How many s, p, d and f electrons does Ac⁶⁸⁺ have?

Ac⁶⁸⁺ (scandium-like actinium) has 21 electrons and a fixed nucleus, with H = Σᵢ(−½∇ᵢ² − 89/rᵢ) + W (continuum, nonrelativistic, atomic units), where W sums 1/rᵢⱼ over 210 pairs. Let n count the electrons with orbital angular momentum l. Bound ⟨n⟩ in an exact ground state, of energy E.

Bounds are rounded outwards (lower ones down, upper ones up). The gap and percentages come from the printed numbers.

The Hartree–Fock determinant [Ar] 3d³ ⁴F gives E ≤ −18715. So for any number t, a lower bound L on H + tn gives, in the ground state, t⟨n⟩ ≥ L − E ≥ L + 18715. Smearing the 21 electrons to Gaussians of width s lowers their repulsion, and their difference from a screening charge (charges q shaped like exp(−r²/a²)) has a positive Coulomb energy. Dropping that square gives Onsager's inequality W ≥ Σᵢu(rᵢ) − D, with u(r) = maxₛ[Σq erf(r/√(a² + s²))/r − 1/(√(2π)s)] and D = ΣΣqq′/√(π(a² + a′²)). That leaves independent electrons, whose lowest levels we add up. At t = 0, (q, a) = (1.9, 0.017), (6.8, 0.05), (12.2, 0.14) gives D ≤ 1969.01 (the unrounded sum of self-energies near 84.7, 369, 424 and cross terms near 276, 185, 630). At a few radii, with one term for each Gaussian and the smeared electron's self-energy last, adding the terms as rounded:

r | best s | u(r) | screened charge 89 − ru
0.01 | 0.012 | 96 + 147 + 98 − 33 = 308 | 85.9
0.02 | 0.014 | 76 + 141 + 97 − 28 = 286 | 83.3
0.05 | 0.024 | 37.4 + 108.5 + 93.1 − 16.6 = 222.4 | 77.9
0.1 | 0.042 | 19.0 + 65.9 + 81.3 − 9.5 = 156.7 | 73.3
0.2 | 0.079 | 9.5 + 33.9 + 56.2 − 5.0 = 94.6 | 70.1
0.5 | 0.23 | 3.79 + 13.56 + 24.19 − 1.73 = 39.81 | 69.1

Lower bounds on the filled levels of −½∇² − 89/r + u are 1s² −3668.73, 2s² −791.02, 2p⁶ −774.50, 3s² −316.07, 3p⁶ −308.98, 3d³ −296.82, so E ≥ −16942.98 − 1969.01 ≥ −18912. That gap, 197 or 1.1% of the upper bound's size, gets divided by t, so t can't be small, while a large t distorts the atom.

The term tn shifts every level of one l by t, so t > 0 bounds the count from below and t < 0 from above. Each time the screening is refitted and the levels are refilled. An l that the determinant leaves empty is only lowered. The table has the best t of a round series, and, if that gives information, a smaller and a larger one.

l | t | L | count
s | 200 | −18074 | ≥ 3.2
s | 500 | −16882 | ≥ 3.6
s | 1000 | −15882 | ≥ 2.8
s | −70 | −19332 | ≤ 8.9
s | −150 | −19853 | ≤ 7.6
s | −300 | −21394 | ≤ 9.0
p | 200 | −17636 | ≥ 5.3
p | 500 | −15858 | ≥ 5.7
p | 1000 | −15196 | ≥ 3.5
p | −70 | −19752 | ≤ 14.9
p | −150 | −20761 | ≤ 13.7
p | −300 | −23301 | ≤ 15.3
d | 70 | −18702 | ≥ 0.1
d | 150 | −18517 | ≥ 1.3
d | 300 | −18517 | ≥ 0.6
d | −70 | −19516 | ≤ 11.5
d | −150 | −20316 | ≤ 10.7
d | −300 | −21961 | ≤ 10.9
f | −70 | −18912 | ≤ 2.9
f | −150 | −18930 | ≤ 1.5
f | −300 | −20490 | ≤ 6.0

With the s levels raised by 500, (q, a) = (1.9, 0.018), (5.1, 0.049), (13.8, 0.13) gives D ≤ 1882.72 and, per electron, the lower bounds 1s² −3183.49, 2p⁶ −780.93, 3p⁶ −310.13, 3d⁷ −297.93, so H + tn ≥ −14998.85 − 1882.72 ≥ −16882. Compared with t = 0, the filling has 4 more in 3d, with 2 fewer in 2s and 2 fewer in 3s. Hence the s count is ≥ (−16882 + 18715)/500 ≥ 3.6.

With the p levels raised by 500, (q, a) = (2, 0.018), (6.9, 0.059), (11.9, 0.13) gives D ≤ 1951.21 and, per electron, the lower bounds 1s² −3679.27, 2s² −791.23, 3s² −315.49, 3d¹⁰ −295.41, 2p⁵ −276.05, so H + tn ≥ −13906.33 − 1951.21 ≥ −15858. Compared with t = 0, the filling has 7 more in 3d, with 1 fewer in 2p and 6 fewer in 3p. Hence the p count is ≥ (−15858 + 18715)/500 ≥ 5.7.

With the d levels lowered by 150, (q, a) = (2, 0.018), (7.7, 0.057), (11.3, 0.13) gives D ≤ 2072.17 and, per electron, the lower bounds 1s² −3665.70, 2s² −784.29, 2p⁶ −767.82, 3d¹⁰ −442.32, 3s −313.05, so H + tn ≥ −18243.15 − 2072.17 ≥ −20316. Compared with t = 0, the filling has 7 more in 3d, with 1 fewer in 3s and 6 fewer in 3p. Hence the d count is ≤ (−20316 + 18715)/(−150) ≤ 10.7.

Taking the best rows, and that each count lies between 0 and 21:

l | determinant | certified
s | 2 + 2 + 2 | 3.6 to 7.6
p | 6 + 6 | 5.7 to 13.7
d | 3 | 1.3 to 10.7
f | 0 | 0.0 to 1.5

The lower bounds account for 10.6 of the 21 electrons, or 50%. The table shows a positive mean count for s, p and d, and leaves that open for f.